Eight neutrons in the 0h11/2 shell with an attraction in J = 10 pairs alone: bounds on the lowest I = 10 level

Eight neutrons occupy one j = 11/2 orbit, a finite basis of 12 states. In MeV,
H = −n₁₀,
where n_J counts the pairs of angular momentum J = 0, 2, …, 10. The lowest level thus has as many J = 10 pairs as its quantum numbers permit. Bound E, the lowest of the three levels with total spin I = 10.

After allowing for any numerical error, bounds are rounded outwards (lower ones down, upper ones up), and the certificate's collected terms down. Gaps and percentages come from the printed numbers.

⟨H⟩ depends only on the mean n_J ≥ 0, so minimizing it under any conditions that every state obeys bounds E from below. There are 8·7/2 = 28 pairs, so E ≥ 28·(−1) = −28. Written as a sum over pairs, I² fixes X = 6 n₂ + 20 n₄ + 42 n₆ + 72 n₈ + 110 n₁₀ at I(I + 1) + 8·6·j(j + 1) = 110 + 1716 = 1826. These sum rules give −16.60, at n₀ = 57/5 and n₁₀ = 83/5.

The square of the rank-k multipole operator (k = 2, …, 11) can't be negative. Recoupled into pairs, it is G_k = 8 + 2 Σ R_k(J) n_J ≥ 0, with R_k(J) = −12{11/2 11/2 J; 11/2 11/2 k} (a 6j symbol). The four holes form pairs too. In a channel of w = 2J + 1 states, reordering the operators counts h_J = n_J + w(1 − 2·8/12) ≥ 0 of them, so n₀ ≥ 1/3, n₂ ≥ 5/3, n₄ ≥ 3, n₆ ≥ 13/3, n₈ ≥ 17/3 and n₁₀ ≥ 7. With v particles unpaired (the seniority), the quasi-spin Casimir gives n₀ = (8 − v)(6 − v)/24. The levels divide into 1 with v = 2 and 2 with v = 4, so n₀ ≤ 1.

Of these 17 inequalities the minimum violates ten. Each step imposes the violated one that raises the bound most. Only the closest runners-up are named, and bounds come from the unrounded minima.
1. Imposing n₈ ≥ 17/3 gives E ≥ −12.90, at n₀ ≈ 9.44, n₈ = 17/3 and n₁₀ = 709/55. In its place, G₃ (which was −29) would give −14.15, G₁₁ (which was −15) would give −14.65 and n₆ ≥ 13/3 would give −14.95.
2. G₃ = 8 − (6006 n₀ + 3198 n₂ − 1058 n₄ − 2730 n₆ + 294 n₈ + 2574 n₁₀)/3003 is −22.5 there. Imposing G₃ ≥ 0 gives E ≥ −11.02, at n₂ ≈ 1.408, n₄ ≈ 9.914, n₈ = 17/3 and n₁₀ ≈ 11.012. In its place, n₆ ≥ 13/3 would give −11.24, G₁₁ (which was −11) would give −11.55 and n₄ ≥ 3 would give −12.35.
3. Imposing n₆ ≥ 13/3 gives E ≥ −10.32, at n₂ ≈ 3.71, n₄ ≈ 3.98, n₆ = 13/3, n₈ = 17/3 and n₁₀ ≈ 10.31. In its place, G₄ (which was −5.9) would give −10.43.
4. Imposing n₀ ≥ 1/3 gives E ≥ −10.30, at n₀ = 1/3, n₂ ≈ 3.16, n₄ ≈ 4.20, n₆ = 13/3, n₈ = 17/3 and n₁₀ ≈ 10.30.
Now all 17 hold. For a certificate, subtract the conditions with rounded multipliers, collect terms, and give all 28 pairs the lowest coefficient:
H ≥ H − 0.5537 h₈ − 0.0969 G₃ − 0.1618 h₆ − 0.03175 h₀ + 0.009809 (X − 1826)
≥ −14.8371 + 0.1620 n₀ + 0.1620 n₂ + 0.1620 n₄ + 0.1620 n₆ + 0.1620 n₈ + 0.1620 n₁₀
≥ −14.8371 + 28·0.1620 ≥ −10.31. The unrounded certificate, which isn't printed, proves the stronger −10.30.
Leaving out one group at a time, the linear program falls to −10.88 without the hole pairs and to −10.50 without the odd-rank G_k, and can spare seniority or the even-rank G_k.

Trial states in this sector bound E from above. The one of seniority 2, with n_J ≈ 1.00, 2.06, 3.39, 5.24, 7.06, 9.25, gives E ≤ −9.24. One of greatest G₂, with n_J ≈ 0.93, 1.99, 3.73, 5.19, 6.76, 9.40, gives E ≤ −9.40. The best I = 10 vector in 9 determinants (20 ms), with n_J ≈ 0.82, 2.02, 3.81, 5.25, 6.68, 9.42, gives E ≤ −9.42. The best vector's excess of 0.89 MeV over −10.31 comes from the certificate's terms (multiplier times value in the unrounded state), led by 0.5537·1.01 for h₈ (63%), 0.0969·1.59 for G₃ (17%) and 0.1618·0.917 for h₆ (17%).

For O of the form a†a†a† (T1) or a†a†a (T2), the three-body terms of O†O + OO† ≥ 0 cancel, which leaves 28 matrix conditions on the n_J, of size ≤ 6. Step 4 violates eight, above all T2 at rank 5/2. That one implies 45 n₀ + 5 n₂ − 4 n₄ + 53 n₆ + 125 n₈ − 107 n₁₀ ≥ 0, where step 4 has −150, and this cut alone gives −9.99. With all 28, a minimum (uncertified) has n_J ≈ 1.00, 1.67, 4.60, 4.66, 6.30, 9.77.
conditions | E ≥ | gap | time
sum rules | −16.60 | 1408% | <1 ms
linear program | −10.30 | 173% | 2 ms
+ T1 | −10.30 | 173% | 20 ms
+ T2 | −9.78 | 71% | 50 ms
Gaps to the upper bound are shares of the 0.51 MeV of binding below −8.91, the mean energy of all states. So −9.78 ≤ E ≤ −9.42 MeV, with the lower bound from the T2 row, whose own certificate isn't printed.

Nearby spins have these numbers of levels, two lower bounds and upper bound.
I | levels | linear program | + T1, T2 | E ≤
6 | 4 | −9.64 | −9.33 | −9.01
7 | 2 | −9.78 | −9.42 | −8.62
8 | 4 | −9.93 | −9.53 | −9.29
9 | 2 | −10.11 | −9.64 | −9.28
10 | 3 | −10.30 | −9.78 | −9.42
11 | 1 | −10.52 | −9.92 | −9.30
12 | 2 | −10.76 | −10.07 | −9.79
13 | 1 | −10.98 | −10.24 | −9.38
A further trial vector, of unrestricted spin, puts the ground state at or below −10.74. Run on all 15 possible spins, listed or not, the linear program leaves 12 ≤ I ≤ 16 for it, the least bound among the rest being −10.52 at I = 11. Adding T1 and T2 proves that I = 16, the least bound among the rest being −10.43 at I = 14.